Classical Heisenberg spins on the cation lattice of the Th₃P₄ structure type, with J₁, J₂, J₃, J₄ and J₅

The infinite cation lattice of the Th₃P₄ structure type has sites (1,0,−2), (−2,1,0), (2,3,0), (0,−2,1), (3,0,2), (0,2,3), repeated with periods (4,4,4), (4,−4,4) and (−4,4,4), with metric R² = x² + y² + z². Each site has a classical unit vector S in three dimensions, and H = Σ J Sᵢ·Sⱼ, counting each pair once, with couplings labelled by symmetry class.

class | R² | example | pairs per site
1 | 14 | (−2,1,0) to (0,−2,1) | 4
2 | 20 | (−2,1,0) to (2,3,0) | 2
3 | 30 | (−2,1,0) to (3,0,2) | 4
4 | 46 | (6,1,0) to (0,−2,1) | 4
5 | 48 | (1,0,−2) to (−3,4,2) | 4

Bound the ground-state energy per site, E₀, for (J₁, J₂, J₃, J₄, J₅) = (6, 4, −4, 3, −1), (−10, 1, 4, 3, 2), (20, −6, −5, −5, 9) and (10, 1, −3, 3, 4).

Decimal bounds are rounded outwards (lower ones down, upper ones up). The field that saturates the spins is rounded up, and gaps come from the printed bounds.

The Luttinger–Tisza method relaxes |S| = 1 on every site to ⟨|S|²⟩ = 1 on average. The energy is then a quadratic form in Fourier modes, so E₀ ≥ min λ(k), where λ is the lowest eigenvalue of Λ = ½ Σ J e^(ik·r), summed over the separations r from one sublattice to another. Here k·r = ux + vy + wz, and the sublattices are those of (0,2,3), (2,3,0), (3,0,2), (0,−2,1), (1,0,−2) and (−2,1,0). The entries of Λ are too long to list.

Symmetric points of the zone, with some exact eigenvalues, are:
k₁ = (0°, 0°, 0°): 2J₂ + 4J₅ − 2J₁ − 2J₃ − 2J₄ (×2), 4J₅ − 2J₂ (×3), 4J₁ + 2J₂ + 4J₃ + 4J₄ + 4J₅
k₂ = (45°, 0°, 0°): −4J₅ (×6)
k₃ = (22.5°, 22.5°, 0°)
k₄ = (22.5°, 22.5°, 22.5°): J₁ − J₃ − J₄ (×4), 2J₃ + 2J₄ − 2J₁ (×2)

For (6, 4, −4, 3, −1), in terms of each class's mean C = ⟨Sᵢ·Sⱼ⟩, the energy per site is E = 24C₁ + 8C₂ − 16C₃ + 12C₄ − 4C₅ ≥ −64. A squared sum of the spins a, b, c, … of a cluster is never negative, and averaging it over the cluster's symmetry images constrains these means. Brackets give the classes of its pairs. Elaborate squares can do better than simple ones, but are listed only where they match the best bound from λ.
On the tetrahedron a (1,0,−2), b (−1,4,−2), c (−2,1,0), d (2,3,0) [ac, ad, bc, bd in class 1; ab, cd in 2], ⟨|a + b + c + d|²⟩ = 4 + 8C₁ + 4C₂, so L₁ = 1 + 2C₁ + C₂ ≥ 0.
On the tetrahedron a (6,1,0), b (2,3,0), c (0,−2,1), d (4,2,5) [ab in 2; ad, bc, bd in 3; ac in 4; cd in 5], ⟨|a + b − c − d|²⟩ = 4 + 2C₂ − 6C₃ − 2C₄ + 2C₅, so L₂ = 2 + C₂ − 3C₃ − C₄ + C₅ ≥ 0.
On a (6,1,0), b (0,−2,1), c (3,0,2), d (0,2,3), e (6,−1,4) [ac, bc, cd, ce in 1; ae, bd in 2; ab, ad, be, de in 4], L₃ = ⟨|a + b + c + d + e|²⟩ = 5 + 8C₁ + 4C₂ + 8C₄ ≥ 0.
On a (−2,1,0), b (2,3,0), c (0,−2,1), d (3,0,2), e (−2,−1,4) [ac, bd, cd, ce in 1; ab, ae in 2; ad, bc, de in 3; be in 5], L₄ = ⟨|a − b + c − d + e|²⟩ = 5 + 4C₁ − 6C₃ − 2C₅ ≥ 0. So E + 263/12 = L₁ + (2/3)L₂ + (19/12)L₃ + (7/3)L₄ ≥ 0.
In floating point, λ = −12, 4, −16.6113, −14 at the symmetric points. The least found is −18.8434, at k = (13.6°, 13.6°, 0°). A grid of N steps along each reciprocal period misses at most B(2π/N)²/8, where B sums bounds on Λ's second derivatives in those phases. With B = 927/16, the grids N = 8, 64, 8192 (refined only where needed, in interval arithmetic) have the least λ = −18.6046, −18.8416, −18.8434, and so prove E₀ ≥ −23.1, −18.912, −18.8435, in 20 s. The eigenvector there would need |S|² = (0.60, 1.20, 1.20, 0.60, 1.20, 1.20) on the sublattices.
Coplanar spins at azimuth k·r + φ on the site at r (one φ for each sublattice), with k = (0°, 13.3°, 13.3°), φ = (0°, −140.2°, 109.9°, −140.2°, 109.9°, 0°), all at polar angle 90° (as whenever none is given), have C = (−0.35428, −0.12817, 0.36446, −0.12023, 0.35883) and E ≤ −18.2375. So −18.8435 ≤ E₀ ≤ −18.2375. Relative to the size of the upper bound, the gaps were 251% (bonds), 20% (squares) and 3.3% (Luttinger–Tisza). The lower bound used only ⟨|S|²⟩ = 1, so it holds for every mode. The uniform mode has eigenvalue 24, so at magnetization M, E ≥ −18.8435 + 42.8435M², and a field h ≥ 85.69, which adds −hM, saturates the spins.

For (−10, 1, 4, 3, 2), E = −40C₁ + 2C₂ + 16C₃ + 12C₄ + 8C₅ ≥ −78.
On the sites of L₃, ⟨|a + b − 2c + d + e|²⟩ = 8 − 16C₁ + 4C₂ + 8C₄, so L₅ = 2 − 4C₁ + C₂ + 2C₄ ≥ 0.
On a (6,1,0), b (2,3,0), c (0,−2,1), d (3,0,2), e (4,2,5) [ad, bd, cd, de in 1; ab in 2; ae, bc, be in 3; ac in 4; ce in 5], ⟨|a + b + c − 2d + e|²⟩ = 8 − 16C₁ + 2C₂ + 6C₃ + 2C₄ + 2C₅, so L₆ = 4 − 8C₁ + C₂ + 3C₃ + C₄ + C₅ ≥ 0.
On a (4,2,−3), b (−2,1,0), c (2,3,0), d (0,6,1), e (3,0,2) [ac, cd, ce in 1; bc in 2; ae, bd, be in 3; ab, de in 4; ad in 5], L₇ = ⟨|a + b − c + d + e|²⟩ = 5 − 6C₁ − 2C₂ + 6C₃ + 4C₄ + 2C₅ ≥ 0.
On a (1,0,−2), b (2,3,0), c (0,6,1), d (3,0,2), e (5,4,2) [ab, bc, bd, be in 1; ad, de in 2; ce in 3; ac, cd in 4; ae in 5], L₈ = ⟨|a − b + c + d + e|²⟩ = 5 − 8C₁ + 4C₂ + 2C₃ + 4C₄ + 2C₅ ≥ 0.
On a (1,0,−2), b (−4,−2,−1), c (−2,1,0), d (−3,4,2), e (0,2,3) [ac, bc, cd, ce, de in 1; ab, ae in 3; bd in 4; ad, be in 5], ⟨|a + b − 2c + d + e|²⟩ = 8 − 14C₁ + 4C₃ + 2C₄ + 4C₅, so L₉ = 4 − 7C₁ + 2C₃ + C₄ + 2C₅ ≥ 0. So E + 47/2 = (4/3)L₅ + (5/3)L₆ + (7/6)L₇ + (1/3)L₈ + (5/3)L₉ ≥ 0.
Here λ = −2, −8, −18.8192, −17 at the symmetric points. The least found is −19.8597, at k = (30.1°, 0°, 0°). With B = 1059/16, the grids N = 8, 64, 8192 have the least λ = −19.6367, −19.8560, −19.8597, and so prove E₀ ≥ −24.8, −19.936, −19.8598, in 20 s. The eigenvector there would need |S|² = (1.19, 1.19, 0.62, 1.19, 0.62, 1.19) on the sublattices.
Coplanar spins with k = (27°, −18°, 27°), φ = (0°, 45°, −90°, 90°, 180°, −135°) have C = (0.452254, 1/4, 0, −0.172746, 0.029508) and E ≤ −19.4270. So −19.8598 ≤ E₀ ≤ −19.4270. The gaps were 302% (bonds), 21% (squares) and 2.2% (Luttinger–Tisza).

For (20, −6, −5, −5, 9), E = 80C₁ − 12C₂ − 20C₃ − 20C₄ + 36C₅ ≥ −168.
On a (4,2,−3), b (1,0,−2), c (−2,1,0), d (2,3,0), e (0,−2,1) [ab, ad, bc, bd, be, ce in 1; cd in 2; de in 3; ac in 4; ae in 5], ⟨|a + 2b + c + d + e|²⟩ = 8 + 20C₁ + 2C₂ + 2C₃ + 2C₄ + 2C₅, so L₁₀ = 4 + 10C₁ + C₂ + C₃ + C₄ + C₅ ≥ 0.
On the tetrahedron a (1,0,−2), b (−1,4,−2), c (2,3,0), d (3,0,2) [ac, bc, cd in 1; ab, ad in 2; bd in 5], ⟨|a + b + c + d|²⟩ = 4 + 6C₁ + 4C₂ + 2C₅, so L₁₁ = 2 + 3C₁ + 2C₂ + C₅ ≥ 0.
On the tetrahedron a (−4,2,−3), b (−2,1,0), c (2,3,0), d (0,−2,1) [ab, bd in 1; bc in 2; cd in 3; ac in 4; ad in 5], ⟨|a + b − c + d|²⟩ = 4 + 4C₁ − 2C₂ − 2C₃ − 2C₄ + 2C₅, so L₁₂ = 2 + 2C₁ − C₂ − C₃ − C₄ + C₅ ≥ 0.
On (1,0,−2), (−2,1,0), (−3,4,2) [ab, bc in 1; ac in 5], L₁₃ = ⟨|a + b + c|²⟩ = 3 + 4C₁ + 2C₅ ≥ 0. So E + 135/2 = (1/2)L₁₀ + 4L₁₁ + (41/2)L₁₂ + (11/2)L₁₃ ≥ 0.
Here λ = 4, −36, −45.9392, −60 at the symmetric points. The least found is −60, at k₄. With B = 1209/8, the grids N = 8, 64, 8192 each have the least λ = −60, and so prove E₀ ≥ −71.7, −60.19, −60.0001, in 2 s.
Coplanar spins with k = (33.1°, 0°, 0°), φ = (0°, 180°, 90°, 0°, −90°, 180°) have C = (−0.281433, −0.025949, 0.130979, 0.169005, −0.674302) and E ≤ −52.4778. Noncoplanar spins, optimized in the 24-site cell with periods (8,8,0), (8,0,8), (0,8,8) (directions not listed), have C = (−0.4785534, 0, 0.4785534, 0.4785534, 0) and E ≤ −57.4264. So −60.0001 ≤ E₀ ≤ −57.4264. The gaps were 193% (bonds), 18% (squares) and 4.5% (Luttinger–Tisza).

For (10, 1, −3, 3, 4), E = 40C₁ + 2C₂ − 12C₃ + 12C₄ + 16C₅ ≥ −82.
On a (4,−2,−1), b (6,1,0), c (0,−2,1), d (3,0,2), e (0,2,3) [ab, ad, bd, cd, de in 1; ac, ce in 2; bc, be in 4; ae in 5], L₁₄ = ⟨|a + b + c + d + e|²⟩ = 5 + 10C₁ + 4C₂ + 4C₄ + 2C₅ ≥ 0.
On the tetrahedron a (1,0,−2), b (6,1,0), c (5,4,2), d (0,2,3) [bc in 1; ab, ad, cd in 3; bd in 4; ac in 5], ⟨|b + d − a − c|²⟩ = 4 − 2C₁ − 6C₃ + 2C₄ + 2C₅, so L₁₅ = 2 − C₁ − 3C₃ + C₄ + C₅ ≥ 0.
On (−2,1,0), (3,0,2), (2,5,4) [ab, bc in 3; ac in 5], L₁₆ = ⟨|a − b + c|²⟩ = 3 − 4C₃ + 2C₅ ≥ 0.
On the tetrahedron a (1,0,−2), b (−2,1,0), c (0,−2,1), d (−3,4,2) [ab, ac, bc, bd in 1; cd in 4; ad in 5], ⟨|a + b + c + d|²⟩ = 4 + 8C₁ + 2C₄ + 2C₅, so L₁₇ = 2 + 4C₁ + C₄ + C₅ ≥ 0.
On the tetrahedron a (4,2,−3), b (−2,1,0), c (0,−2,1), d (3,0,2) [bc, cd in 1; ad, bd in 3; ab in 4; ac in 5], L₁₈ = ⟨|2a + b + c − d|²⟩ = 7 − 6C₃ + 4C₄ + 4C₅ ≥ 0. So E + 535/18 = (1/2)L₁₄ + (1/9)L₁₅ + (5/2)L₁₆ + (79/9)L₁₇ + (5/18)L₁₈ ≥ 0.
Here λ = −2, −16, −20.8254, −20 at the symmetric points. The least found is −23.8666, at k = (36.1°, 8°, 8°). With B = 75, the grids N = 8, 64, 8192 have the least λ = −23.7129, −23.8638, −23.8666, and so prove E₀ ≥ −29.5, −23.955, −23.8667, in 40 s.
Coplanar spins with k = (36.6°, 8.4°, 8.4°), φ = (0°, −150°, 102°, −3°, −165°, 27°) have C = (−0.246819, −0.012599, 0.287909, −0.105255, −0.577846) and E ≤ −23.8614. So −23.8667 ≤ E₀ ≤ −23.8614. The gaps were 244% (bonds), 25% (squares) and 0.022% (Luttinger–Tisza).